Weighted clusters for a compass-type model on the lonsdaleite lattice, K = (1, 1, 1)

Spins 1/2 with Pauli matrices σ = (X, Y, Z) sit on the infinite lonsdaleite lattice (hexagonal diamond). Its 3D cell has four sites (A1 to A4), and A4(0,1,0) is A4 shifted by (0,1,0) cells. Each cell's eight bonds form three symmetry classes:
class 1, K₁ = 1: x-bonds A1–A4, A1–A4(0,1,0); z-bonds A2–A3, A2–A3(0,1,0) (making chains)
class 2, K₂ = 1: y-bonds A1–A4(−1,0,0), A2–A3(−1,0,0) (making dimers)
class 3, K₃ = 1: y-bonds A1–A2, A3–A4(0,0,1) (making dimers)
H = Σ K σᵞᵢσᵞⱼ counts each bond once. Here γ is the bond's own axis. Bound the ground-state energy per site, e.

Bounds are rounded outwards (lower ones down, upper ones up). Gaps and percentages come from the printed numbers.

Let k₁, k₂, k₃ be the means of ⟨σᵞσᵞ⟩ over each class. Then e = k₁ + 0.5 k₂ + 0.5 k₃. A symmetry that permutes the bonds' axes permutes X, Y and Z with them, by a rotation that includes time reversal if the permutation is odd. A site's half of its bonds splits by axis into anticommuting sums, with norms (1, 1) at A1. Their squares add, so e ≥ −√(1² + 1²) ≥ −1.4143.

Any state bounds e from above. These repeat a unit along the given cell vectors, perhaps with commuting or disjoint gates on top, so that interval arithmetic can evaluate them on the infinite lattice.
optimized unit | repeated by | e ≤
four unentangled spins | (1,0,0) (0,1,0) (0,0,1) | −1 + 10⁻⁶
four spins with 8 commuting gates exp(−iθSᶻSᶻ), one a bond, in local axes | (1,0,0) (0,1,0) (0,0,1) | −1.1211
one 16-site cluster | (2,0,0) (0,2,0) (0,0,1) | −1.0971
one 12-site cluster joined by three 4-site gates | (2,1,0) (1,2,0) (0,0,1) | −1.1260

For Anderson's cluster bound, spread one cell's total couplings, 4 for k₁, 2 for k₂ and 2 for k₃, over the matching terms in a cluster, to make an operator W. Averaged over its symmetry copies, ⟨W⟩ = 4e in the ground state, so e ≥ λ/4 for its lowest eigenvalue λ. The weights can be tuned, and other terms added with weights that cancel over equivalent places, since neither changes that average. These are five of 38 clusters tried with tuned weights, each the best trade-off of bound and simplicity in its size range, except IV, picked as a weaker contrast:
I, a class-3 bond with three of its six neighbours: A1, A2, A3(0,1,0), A4(0,1,0), A3(−1,0,0)
II, a hexagon with two of its twelve neighbours: A1, A2, A3, A2(1,0,0), A1(1,0,0), A4, A3(0,1,0), A4(0,1,0)
III, a hexagon with four of its twelve neighbours: A1, A2, A3, A2(1,0,0), A1(1,0,0), A4, A3(0,1,0), A4(0,1,0), A3(−1,0,0), A4(−1,0,0)
IV, a hexagon with four of its twelve neighbours: A1, A4, A1(1,0,0), A4(1,1,0), A1(1,1,0), A4(0,1,0), A2(1,0,0), A3(0,0,−1), A2(1,1,0), A3(0,1,−1)
V, a class-2 bond with its six neighbours and six further sites: A1, A4(−1,0,0), A2, A3(−1,0,−1), A2(0,0,−1), A3(−1,0,0), A4, A1(−1,0,0), A4(0,1,0), A1(−1,−1,0), A2(−1,0,0), A3(0,0,−1), A2(−1,−1,0), A3(0,1,−1)

The table has certified lower bounds on e, with the number of free weights in brackets. The gap is from a row's best bound to the best trial state's energy, relative to that energy's magnitude, 1.1260.
cluster | sites | bonds by class | equal weights | tuned weights | added pair terms | added four-site terms | gap | seconds
I | 5 | 2+1+1 | −1.3661 | −1.3407 (1) | −1.3407 (8) | −1.3407 (16) | 19% | <0.1
II | 8 | 4+2+2 | −1.4967 | −1.3057 (2) | −1.3057 (11) | not run | 16% | 0.1
III | 10 | 4+4+2 | −1.4012 | −1.2680 (3) | −1.2353 (28) | not run | 9.7% | 1
IV | 10 | 4+2+4 | −1.3407 | none free | −1.3251 (5) | not run | 18% | 0.2
V | 14 | 8+3+6 | −1.2854 | −1.2510 (3) | −1.2360 (30) | not run | 9.8% | 23
On III, tuned weights close 48% of the gap from −1.4012 and added pair terms 12%. The 8 sites of II beat the 10 of IV by 0.0194.

Number the sites of V from 1 to 14. Each row's terms share its weight evenly.
for | terms | equal weight | mean in a ground state of that W | tuned weight
k₁ | 1–7, 1–9, 2–8, 2–10 | 2 | −0.631 | 3.7
k₁ | 5–12, 5–14, 6–11, 6–13 | 2 | −0.659 | 0.3
k₂ | 1–2 | 2/3 | −0.582 | 2
k₂ | 3–6, 4–5 | 4/3 | −0.680 | 0
k₃ | 1–3, 2–4 | 2/3 | −0.693 | 0.6
k₃ | 7–12, 8–11, 9–14, 10–13 | 4/3 | −0.604 | 1.4
Equal weights let k₂ be −0.680 on 3–6 but −0.582 on the equivalent 1–2. Tuning gives these two terms the weights 0 and 2.0, and both means become −0.619 in a mixture of the tuned W's lowest states. With these rounded weights, interval Cholesky factorization proves W ≥ −5.0043, so e ≥ −1.2511. The table's −1.2510 comes from a separate certificate, with the weights tuned to seven decimals.

That optimum still tells apart operators that the lattice makes equivalent. Added terms equalize the set below, the best of up to four tried, using one of the 27 further free weights.
added terms | mean beforehand | weight
Y₁Y₄, Y₂Y₃ | 0.593 | 0.7
Y₁Y₆, Y₂Y₅ | 0.408 | −0.7
The six earlier weights are now 3.6, 0.4, 2, 0, 1, 1. With this rounding, W ≥ −4.9461, so e ≥ −1.2366, a gain of 0.0145. The table's −1.2360 comes from a separate certificate, with all 30 free weights tuned to seven decimals.

The best lower bound is the table's entry for III with added pair terms, whose certificate isn't printed. So −1.2353 ≤ e ≤ −1.1260, which is 0.1260 to 0.2353 below the unentangled state's −1. Diagonalizing 16 sites with periods (2,1,0) (0,2,0) (0,0,1) gives an uncertified −1.1883.
uncertified mean | optimum of cluster III | best trial state | difference × coefficient in e
k₁ | −0.6654 | −0.2541 | 0.4113
k₂ | −0.5434 | −0.8714 | −0.1640
k₃ | −0.5963 | −0.8724 | −0.1381
The last column adds up to 0.1092, which differs from cluster III's gap of 0.1093 owing to rounding.

Retuning cluster III, without added terms, at other values of K₂ gives these bounds, beside its uncertified means:
K₂ | e ≥ | k₁ | k₂ | k₃
0.25 | −1.1255 | −0.88 | −0.13 | −0.46
0.5 | −1.1511 | −0.83 | −0.29 | −0.49
0.75 | −1.1987 | −0.75 | −0.47 | −0.55
1.25 | −1.3540 | −0.55 | −0.74 | −0.68
1.5 | −1.4512 | −0.48 | −0.81 | −0.74
2 | −1.6641 | −0.37 | −0.88 | −0.81
Used as a trial state at another K₂, the original ground state has energy e + (0.5 k₂)(K₂ − 1), which can't be below that row's bound. Since e ≤ −1.1260, K₂ = 0.25 gives k₂ ≤ (−1.1255 + 1.1260)/(−0.375) ≤ −0.001.